Forces and potentials from energy bounds for ¹A₁, ³B₂ and ¹B₂ in He₂H₂⁴⁺ (centred triangle, R = 1.5 bohr)

Two electrons move in the continuum around fixed nuclei: He(1), He(2) and H(2) form an equilateral triangle, at a distance R from H(1) at its centre, where R = 1.5. In atomic units Ĥ = h₁ + h₂ + 1/r₁₂, with h = −∇²/2 − 1/r_H(1) − 2/r_He(1) − 2/r_He(2) − 1/r_H(2). Energies omit the nuclear repulsion, 1/1.5 + 2·2/1.5 + 2·2/2.598 + 4/2.598 ≈ 6.413. The point group is C2v, with H(1) at (0, 0, 0.25), He(1) at (0, 1.30, −0.50), He(2) at (0, −1.30, −0.50) and H(2) at (0, 0, 1.75). In each of the sectors ¹A₁ (totally symmetric), ³B₂ (transforming like y) and ¹B₂, the levels are E₀ ≤ E₁ ≤ …, with each multiplet counted once. What does an enclosure of E₀ prove about the exact state?

Bounds are rounded outwards (lower ones and ρ down, upper ones up), and the factor 2λ + 2c − s is rounded up. Relative widths come from the printed numbers.

Certified lower bounds on the levels of h include −4.096 (1a₁), −3.754 (1b₂), −2.953 (2a₁) and −2.299 (3a₁). Their sums bound the levels of Ĥ, as the repulsion is positive. Bazley's projection, 1/r₁₂ ≥ (Q r₁₂ Q)⁻¹ with Q spanned by the pairs of 36 orbitals, restores part of it:

sector | some low configurations without repulsion | Bazley's E₀ ≥ | Bazley's E₁ ≥
¹A₁ | (1a₁)² −8.192, (1b₂)² −7.508, 1a₁ 2a₁ −7.049 | −7.546 | −6.764
³B₂ | 1a₁ 1b₂ −7.850, 1b₂ 2a₁ −6.707, 1b₂ 3a₁ −6.053 | −7.401 | −6.220
¹B₂ | 1a₁ 1b₂ −7.850, 1b₂ 2a₁ −6.707, 1b₂ 3a₁ −6.053 | −6.909 | −6.073

A normalized ψ of K correlated Gaussians has λ = ⟨Ĥ⟩ and r = (Ĥ − λ)ψ. Even with half its kinetic energy, h is certified to stay above −6.9. So with T the electrons' kinetic energy and any s > 0, Ĥ + c ≥ (T + s)/2 for c = 13.8 + s/2. Given ρ ≤ E₁ and μ ≥ ⟨r|(Ĥ + c)⁻¹|r⟩, the weighted Temple inequality bounds λ − E₀ by ε = μ(ρ + c)/(ρ − λ). Where Bazley's bound on E₀ is closer, ε is the distance to that. The part χ of ψ orthogonal to the exact state lies above ρ and has ⟨χ|Ĥ − E₀|χ⟩ ≤ ε, so ‖χ‖² ≤ b = ε/(ρ − λ) and ⟨χ|T|χ⟩ ≤ τ = 2ε + (2λ + 2c − s)b. By hydrogen's inequality ⟨χ|1/r|χ⟩ ≤ ‖χ‖‖∇χ‖, its 1/r₁₂ is at most √(bτ), and its Σ1/r over both electrons twice that. For an operator A ≥ 0, √⟨A⟩ obeys the triangle inequality, so the exact mean lies between the two values (√⟨ψ|A|ψ⟩ ± √⟨χ|A|χ⟩)², once the larger is divided by 1 − b. Each step is rounded outwards, with μ covering the rounding of λ, and each ± has one more unit in its last digit for the rounding of the root before it.

¹A₁ has ρ = −6.764, s = 2 and c = 14.8. Some smaller bases give:

K | λ | μ | ε | b | τ | √(T in ψ) ± √τ | exact T
32 | −7.5250 | 0.00242 | 0.0210 | 0.0276 | 0.389 | 1.806 ± 0.625 | [1.3, 6.1]
64 | −7.52593 | 0.000391 | 0.00413 | 0.00543 | 0.0765 | 1.806 ± 0.278 | [2.3, 4.4]
128 | −7.526062 | 4.02×10⁻⁵ | 0.000424 | 0.000557 | 0.00784 | 1.8062 ± 0.0887 | [2.94, 3.60]

At K = 256 (78 s), λ = −7.5260747 and μ = 5.23×10⁻⁶. Rounding up, ε = 0.0000552, b = 0.0000552/0.7620747 = 7.25×10⁻⁵, τ = 2·0.0000552 + 12.55·7.25×10⁻⁵ = 0.00103 and √(bτ) = 0.000274.

A | mean in ψ | its root ± √(bound in χ) | exact mean | relative width
T | 3.26242 | 1.8062 ± 0.0322 | [3.14, 3.38] | 7.4%
1/r₁₂ | 0.55137 | 0.7425 ± 0.0167 | [0.526, 0.577] | 9.2%
Σ1/r_H(1) | 1.77803 | 1.3334 ± 0.0236 | [1.71, 1.85] | 7.9%
Σ1/r_He(1) | 2.16457 | 1.4712 ± 0.0236 | [2.09, 2.24] | 6.9%
Σ1/r_H(2) | 0.90356 | 0.9506 ± 0.0236 | [0.859, 0.950] | 10%

³B₂ has ρ = −6.22, s = 2 and c = 14.8. Some smaller bases give:

K | λ | μ | ε | b | τ | √(T in ψ) ± √τ | exact T
32 | −7.39148 | 0.00105 | 0.00770 | 0.00658 | 0.0998 | 1.979 ± 0.317 | [2.7, 5.4]
64 | −7.391852 | 0.000120 | 0.000879 | 0.000751 | 0.0114 | 1.979 ± 0.108 | [3.50, 4.36]
128 | −7.3918940 | 1.19×10⁻⁵ | 0.0000872 | 7.45×10⁻⁵ | 0.00113 | 1.9793 ± 0.0338 | [3.78, 4.06]

At K = 256 (90 s), λ = −7.3918977 and μ = 1.64×10⁻⁶. Rounding up, ε = 0.0000121, b = 0.0000121/1.1718977 = 1.04×10⁻⁵, τ = 2·0.0000121 + 12.82·1.04×10⁻⁵ = 0.000158 and √(bτ) = 4.06×10⁻⁵.

A | mean in ψ | its root ± √(bound in χ) | exact mean | relative width
T | 3.91763 | 1.9793 ± 0.0127 | [3.86, 3.97] | 2.8%
1/r₁₂ | 0.440792 | 0.66392 ± 0.00639 | [0.432, 0.450] | 4.1%
Σ1/r_H(1) | 1.586018 | 1.25937 ± 0.00903 | [1.563, 1.609] | 2.9%
Σ1/r_He(1) | 2.329044 | 1.52612 ± 0.00903 | [2.301, 2.357] | 2.4%
Σ1/r_H(2) | 0.848128 | 0.92094 ± 0.00903 | [0.831, 0.865] | 4.0%

¹B₂ has ρ = −6.073, s = 2 and c = 14.8. Some smaller bases give:

K | λ | μ | ε | b | τ | √(T in ψ) ± √τ | exact T
32 | −6.8491 | 0.00317 | 0.0357 | 0.0460 | 0.712 | 1.794 ± 0.845 | [0.9, 7.4]
64 | −6.85037 | 0.000426 | 0.00479 | 0.00617 | 0.0954 | 1.794 ± 0.310 | [2.2, 4.5]
128 | −6.850520 | 5.05×10⁻⁵ | 0.000567 | 0.000730 | 0.0113 | 1.794 ± 0.108 | [2.84, 3.63]

At K = 256 (89 s), λ = −6.8505363 and μ = 6.49×10⁻⁶. Rounding up, ε = 0.0000729, b = 0.0000729/0.7775363 = 9.38×10⁻⁵, τ = 2·0.0000729 + 13.90·9.38×10⁻⁵ = 0.00145 and √(bτ) = 0.000369.

A | mean in ψ | its root ± √(bound in χ) | exact mean | relative width
T | 3.21971 | 1.7944 ± 0.0382 | [3.08, 3.36] | 8.7%
1/r₁₂ | 0.84796 | 0.9208 ± 0.0194 | [0.812, 0.885] | 8.6%
Σ1/r_H(1) | 1.82830 | 1.3521 ± 0.0273 | [1.75, 1.91] | 8.8%
Σ1/r_He(1) | 2.03282 | 1.4258 ± 0.0273 | [1.95, 2.12] | 8.4%
Σ1/r_H(2) | 0.95861 | 0.9791 ± 0.0273 | [0.90, 1.02] | 13%

The total energy E is E₀ ∈ [λ − ε, λ] plus the centres' own [6.4125, 6.4126]. The virial theorem gives the force on a uniform stretch, −R dE/dR = E + ⟨T⟩:

state | E | E + ⟨T⟩ | dE/dR | the frame tends to
¹A₁ | [−1.1137, −1.1134] | [2.0263, 2.2666] | [−1.52, −1.35] | expand
³B₂ | [−0.9795, −0.9792] | [2.8805, 2.9908] | [−1.994, −1.920] | expand
¹B₂ | [−0.4382, −0.4379] | [2.6418, 2.9221] | [−1.95, −1.76] | expand

The exact means are ordered (with chains of overlapping ones in braces) as follows.
T: {¹B₂, ¹A₁} < ³B₂
1/r₁₂: ³B₂ < ¹A₁ < ¹B₂
Σ1/r_H(1): ³B₂ < {¹A₁, ¹B₂}
Σ1/r_He(1): {¹B₂, ¹A₁} < ³B₂
Σ1/r_H(2): {³B₂, ¹A₁, ¹B₂}, where ³B₂ lies below ¹B₂